Handy–Bessis bounds for the potential −0.25r + 2r² (five dimensions, ℓ = 0)

A particle in five dimensions has H = ½p² + V(r), with V = −0.25r + 2r² and ħ = m = 1. Its angular momentum is ℓ = 0. Bound the lowest level of this sector, E₀.

Bounds, including derived ones, are rounded outwards (lower ones down, upper ones up). Widths and widening factors come from the printed numbers.

The reduced radial function u obeys −0.5u″ + Uu = Eu, with U = r⁻² − 0.25r + 2r², and vanishes at the origin like r². The lowest state has no node, so μₜ = ∫rᵗ Gu dr, with G = r², are the moments of a positive measure. For a test function Gh, (H − E)Gh = GR with
  R = −0.5h″ − 2r⁻¹h′ + (2r² − 0.25r − E)h.
At E = E₀, ∫GRu dr = 0. Taking h = rᵗ gives
  2μₜ₊₂ − 0.25μₜ₊₁ − Eμₜ − 0.5t(t + 3)μₜ₋₂ = 0
With μ₀ = 1, in terms of E, μ₁ and μ₋₁,
  μ₂ = 0.5E + 0.125μ₁
  μ₃ = (4E + μ₁ + 32Eμ₁ + 64μ₋₁)/64
  μ₄ = (1280 + 4E + 128E² + μ₁ + 64Eμ₁ + 64μ₋₁)/512
  μ₅ = (1280 + 4E + 256E² + 18433μ₁ + 96Eμ₁ + 1024E²μ₁ + 64μ₋₁ + 2048Eμ₋₁)/4096

Their Hankel matrix must be positive, also when weighted by r⁻¹. For instance,
  μ₂ − μ₁² = 0.5E + 0.125μ₁ − μ₁² ≥ 0
  μ₁μ₃ − μ₂² = (−4E² − Eμ₁ + 8Eμ₁² + 16μ₁μ₋₁)/16 ≥ 0
Where that fails, some h has R > 0, which the integral above forbids at E₀. At E = 3.7,
  h = r² − 4r + 4.4
  h′ = 2r − 4
  h″ = 2
  R = 2r⁴ − 8.25r³ + 6.1r² + 13.7r − 21.28 + 8r⁻¹
R is positive for r > 0, with minimum 0.16 at r ≈ 0.848. As h > 0 too, the local energy E + R/h exceeds E, and E₀ > 3.7 (Barta).
At E = 7,
  h = r⁴ − 7r³ + 15r² − 6r − 8
  h′ = 4r³ − 21r² + 30r − 6
  h″ = 12r² − 42r + 30
  R = 2r⁶ − 14.25r⁵ + 24.75r⁴ + 33.25r³ − 133.5r² + 107r − 19 + 12r⁻¹
R is positive for r > 0, with minimum 0.14 at r ≈ 1.73. Here h changes sign at r ≈ 2.00. Kept only where h < 0, so that hR < 0, the test function is a trial state of energy below E, so E₀ < 7.
The table has the best bounds found as more moments are used, each with an exactly checked h. Diagonalization guides the search for E. The interval's width is relative to the first excitation energy in this sector, E₁ − E₀ ≈ 3.92.

moments up to | matrix size | E₀ | width | seconds
r² | 2 | ≥ −0.1 | — | 0.04
r⁴ | 3 | ≥ 3.9 | — | 0.05
r⁶ | 4 | [4.30, 6.2] | 0.48 | 0.07
r⁸ | 5 | [4.57, 4.80] | 0.059 | 0.08
r¹⁰ | 6 | [4.718, 4.80] | 0.021 | 0.09
r¹² | 7 | [4.724, 4.739] | 0.0038 | 0.1
r¹⁴ | 8 | [4.7310, 4.7328] | 4.6×10⁻⁴ | 0.1
r¹⁶ | 9 | [4.73213, 4.73260] | 1.2×10⁻⁴ | 0.1
r²⁰ | 11 | [4.732202, 4.7322121] | 2.6×10⁻⁶ | 0.2
r²⁴ | 13 | [4.73220799, 4.73220836] | 9.4×10⁻⁸ | 0.3

With moments up to r⁸: leaving out the matrix weighted by r⁻¹ widens the interval to [2.3, 8.7], by a factor of 28. Any positive factor may multiply both the measure and the test function, which changes the recursion. With moments up to r⁸, and factors scaled to the diagonalized state's size:

factor | E₀ | width
exp(−r) | [4.707, 4.88] | 0.044
exp(−2r) | [4.66, 4.761] | 0.026
exp(−6r) | [4.67, 4.87] | 0.051
exp(−0.4r²) | [4.726, 4.756] | 0.0077
exp(−r²) | ≤ 4.7329 | —
exp(−2r²) | ≤ 4.82 | —

With the factor exp(−0.4r²),
  R = −0.5h″ + (0.8r − 2r⁻¹)h′ + (1.68r² − 0.25r + 2 − E)h
  1.68μₜ₊₂ − 0.25μₜ₊₁ + [0.4(2t + 5) − E]μₜ − 0.5t(t + 3)μₜ₋₂ = 0
At E = 4.724,
  h = r⁶ − 8r⁵ + 21r⁴ − 11r³ − 25.8r² − 1.5r + 56.06
  h′ = 6r⁵ − 40r⁴ + 84r³ − 33r² − 51.6r − 1.5
  h″ = 30r⁴ − 160r³ + 252r² − 66r − 51.6
  R = 1.68r⁸ − 13.69r⁷ + 39.356r⁶ − 33.938r⁵ − 57.598r⁴ + 167.494r³ − 170.445r² + 87.871r − 23.70744 + 3r⁻¹
R is positive for r > 0, with minimum 0.0056 at r ≈ 1.40. Also h > 0, so E₀ > 4.724.
At E = 4.77,
  h = r⁴ − 6.6r³ + 13.4r² − 3.6r − 10.66
  h′ = 4r³ − 19.8r² + 26.8r − 3.6
  h″ = 12r² − 39.6r + 26.8
  R = 1.68r⁶ − 11.338r⁵ + 24.592r⁴ − 6.956r³ − 46.6868r² + 69.157r − 37.4718 + 7.2r⁻¹
R is positive for r > 0, with minimum 0.034 at r ≈ 1.34. Here h changes sign at r ≈ 2.49, so E₀ < 4.77.

moments up to | E₀ with this factor | width | seconds
r² | ≥ 1.9 | — | 0.03
r⁴ | [4.49, 6.9] | 0.61 | 0.06
r⁶ | [4.56, 4.757] | 0.050 | 0.09
r⁸ | [4.726, 4.756] | 0.0077 | 0.09
r¹⁰ | [4.7304, 4.7335] | 7.9×10⁻⁴ | 0.09
r¹² | [4.73209, 4.73231] | 5.6×10⁻⁵ | 0.1
r¹⁴ | [4.7322050, 4.732228] | 5.9×10⁻⁶ | 0.1
r¹⁶ | [4.7322059, 4.73220848] | 6.6×10⁻⁷ | 0.2
r²⁰ | [4.73220823, 4.73220826] | 7.7×10⁻⁹ | 0.3

E₀ is concave in the coefficient of r in V, with slope ⟨r⟩. The same method gives E₀ ≥ 4.624046 at −0.35 and E₀ ≥ 4.8397679 at −0.15. The chords to E₀ ≤ 4.73220826 at −0.25 put ⟨r⟩ in [1.0755, 1.0817], and diagonalization gives 1.0786.

Perturbation theory about the Coulomb potential −4/r, whose lowest state is r² exp(−2r), multiplies that state by 1 + h₁ + h₂ + …, with
  h₁ = (96r − 33r² − 16r³)/48
  h₂ = (114075r² − 39540r³ − 6150r⁴ + 12864r⁵ + 2560r⁶)/46080
Its partial sums, of the terms as rounded, compare with the best bounds on E₀ as follows.

order | energy term | sum | (sum − nearer bound)/(E₁ − E₀)
0 and 1 | 87/16 ≈ 5.438 | 5.438 | 0.18
2 | −4483/1024 ≈ −4.378 | 1.060 | −0.94
3 | ≈ 46.033 | 47.093 | 11

Let E* be the lowest level for ℓ = 1. With test functions r³ exp(−0.4r²) h,
  R = −0.5h″ + (0.8r − 3r⁻¹)h′ + (1.68r² − 0.25r + 2.8 − E)h
  1.68μₜ₊₂ − 0.25μₜ₊₁ + [0.4(2t + 7) − E]μₜ − 0.5t(t + 5)μₜ₋₂ = 0
  μ₂ = (−280 + 100E + 25μ₁)/168
  μ₃ = (−7000 + 2500E − 59855μ₁ + 16800Eμ₁ + 50400μ₋₁)/28224
  μ₄ = (40279400 − 12033500E + 1680000E² − 3344375μ₁ + 840000Eμ₁ + 1260000μ₋₁)/4741632
At E = 6.4,
  h = r² − 5r + 6.5
  h′ = 2r − 5
  h″ = 2
  R = 1.68r⁴ − 8.65r³ + 10.17r² + 12.375r − 30.4 + 15r⁻¹
R is positive for r > 0, with minimum 0.10 at r ≈ 1.11. Also h > 0, so E* > 6.4.
At E = 6.76,
  h = r⁴ − 6.6r³ + 13.4r² − 3.6r − 10.6
  h′ = 4r³ − 19.8r² + 26.8r − 3.6
  h″ = 12r² − 39.6r + 26.8
  R = 1.68r⁶ − 11.338r⁵ + 23.402r⁴ + 0.898r³ − 66.532r² + 93.226r − 51.824 + 10.8r⁻¹
R is positive for r > 0, with minimum 0.040 at r ≈ 1.40. Here h changes sign at r ≈ 2.46, so E* < 6.76.
Moments up to r²⁰ put E* in [6.67897696, 6.67897699], and E* − E₀ in [1.94676870, 1.94676876].